Ground-state bootstrap of a loop of five Josephson junctions

Superconducting islands 1, 2, 3 and 4 and the ground, 0, are joined by the junctions 1–2, 1–4, 2–3 (flux phase π), 3–0 and 4–0. A junction of the default area, 1, has capacitance C and Josephson energy 2, in units of e²/2C. H = 4nᵀc⁻¹n + V, where c is the capacitance matrix in units of C, nⱼ = −i ∂/∂φⱼ counts Cooper pairs, with no cut-off, and
  V = −2 cos φ₃ − 2 cos φ₄ − 2 cos(φ₁ − φ₄) − 2 cos(φ₁ − φ₂) + 2 cos(φ₂ − φ₃).
Bound the ground energy E₀ on both sides.

Bounds, including derived ones, are rounded outwards (lower ones down, upper ones up). Gaps and growth factors come from the printed numbers.

Here c = [2, −1, 0, −1; −1, 2, −1, 0; 0, −1, 2, 0; −1, 0, 0, 2], so the charging energy is 4.8n₁² + 6.4n₁n₂ + 3.2n₁n₃ + 4.8n₁n₄ + 4.8n₂² + 4.8n₂n₃ + 3.2n₂n₄ + 3.2n₃² + 1.6n₃n₄ + 3.2n₄². The ground state is invariant under (φ₁, φ₂, φ₃, φ₄) → (−φ₁, −φ₂, −φ₃, −φ₄) and (φ₁, φ₂, φ₃, φ₄) → (φ₂ + π, φ₁ + π, φ₄, φ₃). For an angle θ, write i[H, θ] = 2κm with [θ, m] = i, and V′ = i[m, V]. The stationarity of m sin tθ is the recursion 2κt⟨m cos tθ m⟩ = ⟨V′ sin tθ⟩ − ½κt³⟨cos tθ⟩. For instance, at t = 1:
  θ = φ₁ − φ₄: κ = 3.2, m = 0.75n₁ + 0.5n₂ + 0.25n₃ − 0.25n₄, V′ = 0.5 sin φ₃ − 0.5 sin φ₄ + 2 sin(φ₁ − φ₄) + 0.5 sin(φ₁ − φ₂) − 0.5 sin(φ₂ − φ₃)
    ⟨m cos θ m⟩ = (20 + 5⟨cos φ₁⟩ − 32⟨cos(φ₁ − φ₄)⟩ + 5⟨cos(φ₂ − φ₄)⟩ − 5⟨cos(φ₁ + φ₃ − φ₄)⟩ − 5⟨cos(φ₁ − 2φ₄)⟩ + 5⟨cos(φ₁ − φ₃ − φ₄)⟩ − 20⟨cos(2φ₁ − 2φ₄)⟩ − 5⟨cos(2φ₁ − φ₂ − φ₄)⟩ + 5⟨cos(φ₁ + φ₂ − φ₃ − φ₄)⟩ − 5⟨cos(φ₁ − φ₂ + φ₃ − φ₄)⟩)/128
  θ = φ₁ − φ₂: κ = 3.2, m = 0.5n₁ − 0.5n₂ − 0.25n₃ + 0.25n₄, V′ = −0.5 sin φ₃ + 0.5 sin φ₄ + 0.5 sin(φ₁ − φ₄) + 2 sin(φ₁ − φ₂) + 0.5 sin(φ₂ − φ₃)
    ⟨m cos θ m⟩ = (20 − 5⟨cos(φ₁ − φ₃)⟩ − 32⟨cos(φ₁ − φ₂)⟩ + 5⟨cos(φ₂ − φ₄)⟩ + 5⟨cos(φ₁ − φ₂ + φ₃)⟩ − 5⟨cos(φ₁ − φ₂ + φ₄)⟩ + 5⟨cos(φ₁ − φ₂ − φ₄)⟩ − 5⟨cos(φ₁ − φ₂ − φ₃)⟩ − 5⟨cos(2φ₁ − φ₂ − φ₄)⟩ − 20⟨cos(2φ₁ − 2φ₂)⟩ + 5⟨cos(φ₁ − 2φ₂ + φ₃)⟩)/128

For a real periodic F, H is the local energy ε = (H exp F)/exp F plus a positive form in the operators ∂ⱼ − ∂ⱼF. Take
  F = 0.4 cos φ₃ + 0.4 cos φ₄ + 0.4 cos(φ₁ − φ₄) + 0.4 cos(φ₁ − φ₂) − 0.4 cos(φ₂ − φ₃)
  ∂₁F = −0.4 sin(φ₁ − φ₄) − 0.4 sin(φ₁ − φ₂)
  ∂₂F = 0.4 sin(φ₁ − φ₂) + 0.4 sin(φ₂ − φ₃)
  ∂₃F = −0.4 sin φ₃ − 0.4 sin(φ₂ − φ₃)
  ∂₄F = −0.4 sin φ₄ + 0.4 sin(φ₁ − φ₄)
  ε = −1.28 − 0.128 cos φ₁ + 0.128 cos φ₂ − 0.72 cos φ₃ − 0.72 cos φ₄ − 0.72 cos(φ₁ − φ₄) + 0.128 cos(φ₁ − φ₃) − 0.72 cos(φ₁ − φ₂) − 0.128 cos(φ₂ − φ₄) + 0.72 cos(φ₂ − φ₃) + 0.256 cos 2φ₃ + 0.128 cos(φ₃ + φ₄) − 0.128 cos(φ₃ − φ₄) + 0.256 cos 2φ₄ + 0.128 cos(φ₁ + φ₃ − φ₄) + 0.128 cos(φ₁ − 2φ₄) − 0.128 cos(φ₁ − φ₃ − φ₄) − 0.128 cos(φ₁ − φ₂ + φ₃) + 0.128 cos(φ₁ − φ₂ + φ₄) − 0.128 cos(φ₁ − φ₂ − φ₄) + 0.128 cos(φ₁ − φ₂ − φ₃) − 0.128 cos(φ₂ − φ₃ + φ₄) + 0.128 cos(φ₂ − φ₃ − φ₄) − 0.128 cos(φ₂ − 2φ₃) + 0.256 cos(2φ₁ − 2φ₄) + 0.128 cos(2φ₁ − φ₂ − φ₄) + 0.256 cos(2φ₁ − 2φ₂) − 0.128 cos(φ₁ + φ₂ − φ₃ − φ₄) + 0.128 cos(φ₁ − φ₂ + φ₃ − φ₄) − 0.128 cos(φ₁ − 2φ₂ + φ₃) + 0.256 cos(2φ₂ − 2φ₃)
A sum of squares proves ε ≥ −3.39, so E₀ ≥ −3.39.

At level L, an operator O combines products of up to L of V's exponentials, and of up to L − 1 with one nⱼ. Every state has ⟨O†O⟩ ≥ 0, and the ground state is stationary and has ⟨O†[H, O]⟩ ≥ 0 too. The least and greatest ⟨H⟩ that they allow bound E₀, by exactly checked semidefinite duals. The gap is from the lower bound to the best trial energy, relative to the energy gained from V, −E₀ ≈ 2.53.

L | operators | lower, from ⟨O†O⟩ alone | lower | upper | gap | seconds
1 | 15 | −4.21 | −3.79 | none | 0.50 | 0.2
2 | 105 | −2.597 | −2.559 | 0.43 | 0.0099 | 24

Trial states give E₀ ≤ −1.23 (a product state) and E₀ ≤ −2.534 (all |nⱼ| ≤ 6). With constraints left out at level 2:

restriction | lower | distance from the best trial energy grows by
only multiples of one term's angle | −2.86 | ×13
no new operator uses φ₁ − φ₄ or φ₂ − φ₃ | −2.71 | ×7.0
no new operator uses φ₁ − φ₂ | −2.628 | ×3.8

The constraints bound other means too. The last two columns are uncertified.

mean of | certified at level 2, with ⟨H⟩ ≤ the trial energy | an optimum of ⟨O†O⟩ ≥ 0 at level 1 | product state
cos(φ₁ − φ₂) | [0.37, 0.49] | 0.61 | −0.023
cos(φ₁ − φ₄) | [0.391, 0.466] | 0.61 | 0.080
cos φ₃ | [0.391, 0.466] | 0.61 | 0.52
n₁² | [0.191, 0.255] | 0.24 | 0.012

O = −sin φ₃ + sin φ₄ + sin(φ₁ − φ₄) − sin(φ₁ − φ₂) + sin(φ₂ − φ₃) has zero mean, ⟨O[H, O]⟩ ≤ 6.468 and ⟨O²⟩ ≥ 2.73, so E₁ − E₀ ≤ 2.370 (diagonalization gives 1.746). With a flux phase of 0 on junction 2–3 instead, level 2 and a trial state put E₀ in [−3.085, −3.025], lower by at least 0.466. Second-order perturbation theory gives −3.125, which is provably too low. The harmonic approximation min V + ½Σω, with min V ≈ −8.090 and ω ≈ 3.60, 3.60, 3.60, 3.60, gives −0.89, which is provably too high.